A relativistic kinetic energy with a linear-plus-quartic potential on the line

(a) A particle on the line has H = √(p² + M²) + V with M = 0 and V = x⁴/4 + |x|/4 (ħ = c = 1). Enclose its lowest energy E₀.
(b) As in (a), with V = 4x⁴ + |x|/4.
(c) As in (a), with V = 9x⁴ + |x|/4.

Bounds are rounded outwards (lower ones down, upper ones up). Gaps and percentages come from the rounded numbers as printed.

(a) As e^(−t|p|) preserves positivity, Barta's |p| ≥ (|p|φ)/φ holds for φ > 0. On the Poisson kernel b(b² + x²)^(−1), |p| acts as −∂/∂b. Take x > 0, since all terms are even.

φ = (9/4 + x²)^(−1) gives |p| ≥ (3/2 − 2x²/3)/(9/4 + x²). With U = V + (3/2 − 2x²/3)/(9/4 + x²),
  (4x² + 9)(U − 13/20) = x⁶ + 9x⁴/4 + x³ − 79x²/15 + 9x/4 + 3/20 = (x − 2/3)²(x⁴ + 4x³/3 + 43x²/12 + 140x/27 + 22/405) + 29x/1620 + 367/2916 ≥ 0
so E₀ ≥ 13/20 = 0.65.

Upper bound. The state ψ = e^(−a²x²/2) has ⟨H⟩ = a/√π + 3/(16a⁴) + 1/(4√π·a). That is least near a = 1.11, and a = 6/5 gives E₀ ≤ 6/(5√π) + 625/6912 + 5/(24√π) < 0.885.

So 0.650 ≤ E₀ ≤ 0.885, a gap of 27% of the height above M + min V (0.876). Numerically (uncertified) E₀ ≈ 0.8755. On the same scale the lower bound misses it by 26%, and the upper by 1.1%.

(b) φ = (1 + x²)^(−1) gives |p| ≥ (1 − x²)/(1 + x²). With U = V + (1 − x²)/(1 + x²),
  (x² + 1)(U − 11/12) = 4x⁶ + 4x⁴ + x³/4 − 23x²/12 + x/4 + 1/12 = (x − 2/5)²(4x⁴ + 16x³/5 + 1075x²/192 + 25x/6 + 25/48) + 1541x⁴/4800 + 101x³/2000 ≥ 0
so E₀ ≥ 11/12 > 0.916.

Upper bound. The state ψ = e^(−a²x²/2) has ⟨H⟩ = a/√π + 3/a⁴ + 1/(4√π·a). That is least near a = 1.87, and a = 2 gives E₀ ≤ 2/√π + 3/16 + 1/(8√π) = 3/16 + 17/(8√π) < 1.387.

So 0.916 ≤ E₀ ≤ 1.387, a gap of 34% of the height above M + min V (1.37). Numerically (uncertified) E₀ ≈ 1.3698. On the same scale the lower bound misses it by 33%, and the upper by 1.3%.

(c) φ = (4/9 + x²)^(−1) gives |p| ≥ (2/3 − 3x²/2)/(4/9 + x²). With U = V + (2/3 − 3x²/2)/(4/9 + x²),
  (9x² + 4)(U − 1) = 81x⁶ + 36x⁴ + 9x³/4 − 45x²/2 + x + 2 = (x − 5/12)²(81x⁴ + 135x³/2 + 1251x²/16 + 891x/16 + 2643/256) + (1/128)(x − 33/8)² + 1835/24576 ≥ 0
so E₀ ≥ 1.

Upper bound. The state ψ = e^(−a²x²/2) has ⟨H⟩ = a/√π + 27/(4a⁴) + 1/(4√π·a). That is least near a = 2.19, and a = 7/3 gives E₀ ≤ 7/(3√π) + 2187/9604 + 3/(28√π) < 1.605.

So 1.000 ≤ E₀ ≤ 1.605, a gap of 38% of the height above M + min V (1.59). Numerically (uncertified) E₀ ≈ 1.5856. On the same scale the lower bound misses it by 37%, and the upper by 1.2%.